Exactly solvable pieces for the SU(3) Heisenberg model on a 1/6-depleted square lattice, J = (1, 1, 1, 1)

SU(3) spins, each with three colours, sit on an infinite square lattice with 1/6 of its sites removed. Its 2D cell has five sites (A1, A2, B1, B2, C), and B2(−1,0) is B2 shifted by (−1,0) cells. Each cell's eight bonds form four symmetry classes:
class 1, J₁ = 1: A1–B2, A1–B2(−1,0), A2–B1, A2–B1(−1,0) (making chains)
class 2, J₂ = 1: A1–A2 (making dimers)
class 3, J₃ = 1: A1–C(0,−1), A2–C (making three-site paths)
class 4, J₄ = 1: B1–B2 (making dimers)
H = Σ J Pᵢⱼ counts each bond once, and Pᵢⱼ swaps two sites' colours. Bound the ground-state energy per site, e.

Decimal bounds are rounded outwards (lower ones down, upper ones up). Gaps and percentages come from the printed numbers.

Let pₖ be the mean of ⟨P⟩ over class k. The classes have 4/5, 1/5, 2/5 and 1/5 bonds per site, so e = (4/5)p₁ + (1/5)p₂ + (2/5)p₃ + (1/5)p₄. An operator inequality on a small piece, averaged over its symmetry copies, constrains p₁, p₂, p₃ and p₄ in any state. Minimizing e under such constraints gives a lower bound. A piece's sites are numbered as listed. The sum C of all swaps within a set equals Σ (column − row) over the boxes of its Young diagram, which has at most three rows, and subsets' diagrams combine by the Littlewood–Richardson rule. Diagrams are given by row lengths, in the order of the C terms.

Single bonds allow −1 ≤ p₁, p₂, p₃, p₄ ≤ 1, so e ≥ −8/5, with the optimum p = (−1, −1, −1, −1).

Stars.
(a) On the three-arm star {A1, B2, B2(−1,0), C(0,−1)}, P₁₂+P₁₃+P₁₄ = C(1…4) − C(2…4) has minimum −2, at [2,1,1] [2,1] (C = −2, 0), and next −1, at [3,1] [3] (C = 2, 3). Its bonds 1–2, 1–3 (class 1) and 1–4 (class 3) give 2p₁ + p₃ ≥ −2, which the last optimum's −3 violates.
(b) On the four-arm star {A1, A2, B2, B2(−1,0), C(0,−1)}, P₁₂+P₁₃+P₁₄+P₁₅ = C(1…5) − C(2…5) has minimum −2, at [2,2,1] [2,2] (C = −2, 0) and [3,1,1] [3,1] (C = 0, 2), and next −1, at [4,1] [4] (C = 5, 6). Its bonds 1–3, 1–4 (class 1), 1–2 (class 2) and 1–5 (class 3) give 2p₁ + p₂ + p₃ ≥ −2, which the last optimum's −4 violates.
By p₄ ≥ −1, (a) and (b), e = (1/5)p₄ + (1/5)(2p₁ + p₃) + (1/5)(2p₁ + p₂ + p₃) ≥ −1/5 − 2/5 − 2/5 = −1, now at p = (−1/2, 0, −1, −1).

Complete multipartite pieces.
(c) On the square {A1, B1, A2, B2} (opposite corners first), P₁₃+P₁₄+P₂₃+P₂₄ = C(1…4) − C(3,4) − C(1,2) has minimum −2, at [2,1,1] [2] [1,1] (C = −2, 1, −1) and [2,2] [2] [2] (C = 0, 1, 1), up to swapping like groups of sites, and next 0, for example at [2,1,1] [1,1] [1,1] (C = −2, −1, −1). Its bonds 1–4, 2–3 (class 1), 1–3 (class 2) and 2–4 (class 4) give 2p₁ + p₂ + p₄ ≥ −2, which the last optimum's −2 just meets.
They gain nothing, as p = (−1/2, 0, −1, −1) still satisfies the one inequality kept for these pieces.

Trial states give upper bounds.
A group of n sites, antisymmetrized in n colours, has P = −1 inside. Between groups of n and m sites with s colours in common, ⟨P⟩ = s/(nm).
Colour {A1, C(0,−1)} with 1,2, {A2, C} with 2,3, {B1, B2} with 1,3, {A1(0,1), A2(0,1)} with 1,3 and {B1(0,1), B2(0,1)} with 1,2, and repeat by (1,0) and (0,2). Then p₁ = 1/4, p₂ = (−1 + 1/4)/2 = −3/8, p₃ = (2 × (−1) + 2 × 1/4)/4 = −3/8 and p₄ = −1, so e ≤ −9/40 = −0.225.
Colour {A1, B2(−1,0), C(0,−1)} with 1,2,3, {A2, B1, B1(−1,0)} with 1,2,3, {B2, A1(1,0), C(1,−1)} with 1,2,3, {A2(1,0), B1(1,0), B2(1,0)} with 1,2,3 and {A1(2,0), A2(2,0), C(2,0)} with 1,2,3, and repeat by (3,0) and (0,1). Then p₁ = (5 × (−1) + 7 × 1/3)/12 = −2/9, p₂ = (−1 + 2 × 1/3)/3 = −1/9, p₃ = (3 × (−1) + 3 × 1/3)/6 = −1/3 and p₄ = (−1 + 2 × 1/3)/3 = −1/9, so e ≤ −16/45 < −0.3555.
Random colours have e = 8/15, and the second state gains 8/9 on that.

Each row keeps the pieces above it, except in the last column. Gaps run from the exact fractions above to the −16/45 of the second state, relative to that gain.
pieces added | inequalities kept for these pieces (the strongest for each left side) | e ≥ | gap | e ≥ from these and single bonds
single bonds | 8 | −1.6000 | 140% | −1.6000
stars | 11 | −1.0000 | 73% | −1.0000
complete multipartite pieces | 1 | −1.0000 | 73% | −1.2000
The last column also rests on:
  for complete multipartite pieces, e = (2/5)p₁ + (2/5)p₃ + (1/5)(2p₁ + p₂ + p₄) ≥ −2/5 − 2/5 − 2/5 = −6/5
Of the inequalities kept in all rows together, nine aren't printed above, as no bound in the table needs them.

So −1.0000 ≤ e ≤ −0.3555. The second state leaves slack 8/9 in p₄ ≥ −1, 11/9 in (a) and 10/9 in (b). Multiplied by 1/5, 1/5 and 1/5, that is 28%, 38% and 34% of the gap of 29/45. With e ≤ −16/45, the inequalities above force p₁ ≤ 0.556.

With unweighted pieces alone, the bound depends on the number of colours as follows:
colours | inequalities that decide | e ≥
2 | 2p₃ ≥ −1 (two-arm star); 2p₁ + p₄ ≥ −1 (three-arm star); 2p₁ + p₂ + p₃ ≥ −1 (four-arm star) | −1/2
3 | p₄ ≥ −1 (bond); 2p₁ + p₃ ≥ −2 (three-arm star); 2p₁ + p₂ + p₃ ≥ −2 (four-arm star) | −1
4 | p₁ ≥ −1 (bond); p₃ ≥ −1 (bond); p₄ ≥ −1 (bond); 2p₁ + p₂ + p₃ ≥ −3 (four-arm star) | −7/5
5, 6 or 8 | p₁ ≥ −1 (bond); p₂ ≥ −1 (bond); p₃ ≥ −1 (bond); p₄ ≥ −1 (bond) | −8/5